Moment hierarchy for a Kitaev–Heisenberg-type model on a three-coordinated trigonal net, K = (1, 1), J = 0.1

Spins 1/2 with Pauli matrices σ = (X, Y, Z) sit on an infinite three-coordinated trigonal net. Its 3D cell has twelve sites (A1 to A12), and A12(0,0,−1) is A12 shifted by (0,0,−1) cells. Each cell's 18 bonds form two symmetry classes:
class 1, K₁ = 1: x-bonds A1–A6, A2–A5, A3–A9, A4–A8, A7–A12(0,0,−1), A10–A11 (making dimers)
class 2, K₂ = 1: y-bonds A1–A2, A3–A4, A5–A9(0,0,−1), A6–A7, A8–A10, A11–A12; z-bonds A1–A12(0,−1,−1), A2–A3, A4–A11(−1,0,0), A5–A6(−1,0,0), A7–A10, A8–A9(0,1,0) (making chains)
H = Σ K σᵞᵢσᵞⱼ + J Σ σᵢ·σⱼ counts each bond once, with J = 0.1. Here γ is the bond's own axis. Bound the ground-state energy per site, e.

Bounds and proved ranges are rounded outwards (lower ends down, upper ends up). Gaps and percentages come from the printed numbers.

Let k₁, k₂ be the means of ⟨σᵞσᵞ⟩ over each class and c₁, c₂ those of ⟨σ·σ⟩ over each class. Then e = 0.5 k₁ + k₂ + 0.05 c₁ + 0.1 c₂. A symmetry that permutes the bonds' axes permutes X, Y and Z with them, by a rotation that includes time reversal if the permutation is odd. One bond is diagonal in Bell states, with levels −1.3, −0.9, 1.1, 1.1. Term by term, e ≥ −(3/2) × 1.3 = −1.9500.

Any state bounds e from above. These repeat a unit along the given cell vectors, perhaps with commuting or disjoint gates on top, so that interval arithmetic can evaluate them on the infinite lattice.
optimized unit | repeated by | e ≤
twelve unentangled spins | (1,0,0) (0,1,0) (0,0,1) | −0.65 + 10⁻⁶
twelve spins with 18 commuting gates exp(−iθSᶻSᶻ), one a bond, in local axes | (1,0,0) (0,1,0) (0,0,1) | −0.9182
one 12-site cluster | (1,0,0) (0,1,0) (0,0,1) | −0.8935
one 16-site and one 8-site cluster joined by three 4-site and four 3-site gates | (1,0,0) (0,1,1) (0,1,−1) | −0.9467

The matrix ⟨P†Q⟩ over any list of operators is positive semidefinite in every state. A ground state averaged over symmetries keeps its energy, so entries can be equated under translations and 24 point operations, and many vanish or coincide by spin symmetries and time reversal. Optimizing over the remaining entries, or moments, is a semidefinite program, whose dual certificate is verified in interval arithmetic. The list is centred on A1, with 1 included, and reach is the sum of an operator's sites' distances from the centre, in bonds. For example, with A1, A6, A2, A12(0,−1,−1) as sites 0 to 3, the matrix's real part includes
P \ Q | X₀ | X₁ | X₂ | iZ₀Y₂ | iZ₀Y₃
X₀ | 1 | k₁ | ⟨X₀X₂⟩ | k₂ | ⟨Y₀Y₃⟩
X₁ | k₁ | 1 | ⟨X₁X₂⟩ | 0 | 0
X₂ | ⟨X₀X₂⟩ | ⟨X₁X₂⟩ | 1 | −⟨Y₀Y₃⟩ | 0
iZ₀Y₂ | k₂ | 0 | −⟨Y₀Y₃⟩ | 1 | ⟨Y₂Y₃⟩
iZ₀Y₃ | ⟨Y₀Y₃⟩ | 0 | 0 | ⟨Y₂Y₃⟩ | 1

rung | operators added (how many) | moments | e ≥ | relative gap to −0.9467 | uncertified k₁, k₂, c₁, c₂ | seconds
1 | X, Y, Z to reach 1 (12); H's own bond strings to reach 1 (9) | 10 | −1.1259 | 19% | −0.58, −0.58, −1.73, −1.73 | <0.1
2 | X, Y, Z to reach 3 (66); H's own bond strings to reach 5 (63) | 486 | −1.1259 | 19% | −0.58, −0.58, −1.73, −1.73 | 0.1
3 | other Pauli strings on bonds to reach 3 (54) | 606 | −1.0588 | 12% | −0.56, −0.55, −1.50, −1.51 | 0.2
4 | products of spins two steps apart to reach 2 (81) | 1265 | −1.0446 | 10% | −0.55, −0.55, −1.47, −1.48 | 0.8
5 | three-spin products to reach 2 (81) | 1391 | −1.0391 | 9.8% | −0.54, −0.54, −1.49, −1.48 | 1
6 | other Pauli strings on bonds to reach 5 (126); three-spin products to reach 5 (324) | 4291 | −1.0196 | 7.7% | −0.53, −0.53, −1.46, −1.46 | 16
Three-spin products live on connected triples.

Starting from rung 5's −1.0391, each group of operators is either dropped or extended by one shell, and the extensions' gains were used to choose rung 6:
operators | e ≥ if dropped | next reach (how many) | moments | e ≥ if extended
X, Y, Z | −1.0500 | 4 (126) | 2153 | −1.0353
H's own bond strings | −1.0434 | 7 (135) | 2447 | −1.0324
other Pauli strings on bonds | −1.0491 | 5 (126) | 2120 | −1.0284
products of spins two steps apart | −1.0476 | not run | – | –
three-spin products | −1.0446 | 3 (243) | 1853 | −1.0265
Dropping X, Y, Z costs most, 0.0109 or 12% of that rung's gap. Of the extensions that were run, that of three-spin products gains most, 0.0126 or 14% of that rung's gap.

Rung 6 raises the −1.9500 found by hand to −1.0196, with a separate certificate that isn't printed. So −1.0196 ≤ e ≤ −0.9467, which is 0.2967 to 0.3696 below the unentangled state's −0.65. Diagonalizing 12 sites with periods (1,0,0) (0,1,0) (0,0,1) gives an uncertified −1.0266, which the lower bound rules out for the infinite lattice. Minimizing and maximizing a mean under rung 5 and e ≤ −0.9467 bounds it too.
symmetry-averaged mean | rung 6, uncertified | best trial state | proved range
k₁ | −0.534 | −0.605 | −0.861 to −0.148
k₂ | −0.534 | −0.437 | −0.662 to −0.299
c₁ | −1.458 | −0.981 | not run
c₂ | −1.456 | −1.582 | −1.854 to −0.266

At other values of J, rung 5 and a state with commuting gates, its repeating unit and angles chosen afresh for each row, give these bounds, beside the rung's uncertified means:
J | e ≥ | e ≤ | relative gap | k₁ | k₂ | c₁ | c₂
−0.5 | −1.1637 | −1.0382 | 12% | −0.52 | −0.52 | 0.52 | 0.52
−0.3 | −1.0134 | −0.9021 | 12% | −0.53 | −0.53 | 0.48 | 0.48
−0.1 | −0.8761 | −0.7749 | 13% | −0.54 | −0.54 | 0.41 | 0.41
0.3 | −1.4939 | −1.3261 | 13% | −0.54 | −0.54 | −1.53 | −1.53
0.5 | −1.9549 | −1.7382 | 12% | −0.53 | −0.53 | −1.54 | −1.54
0.9 | −2.8813 | −2.5660 | 12% | −0.53 | −0.53 | −1.55 | −1.55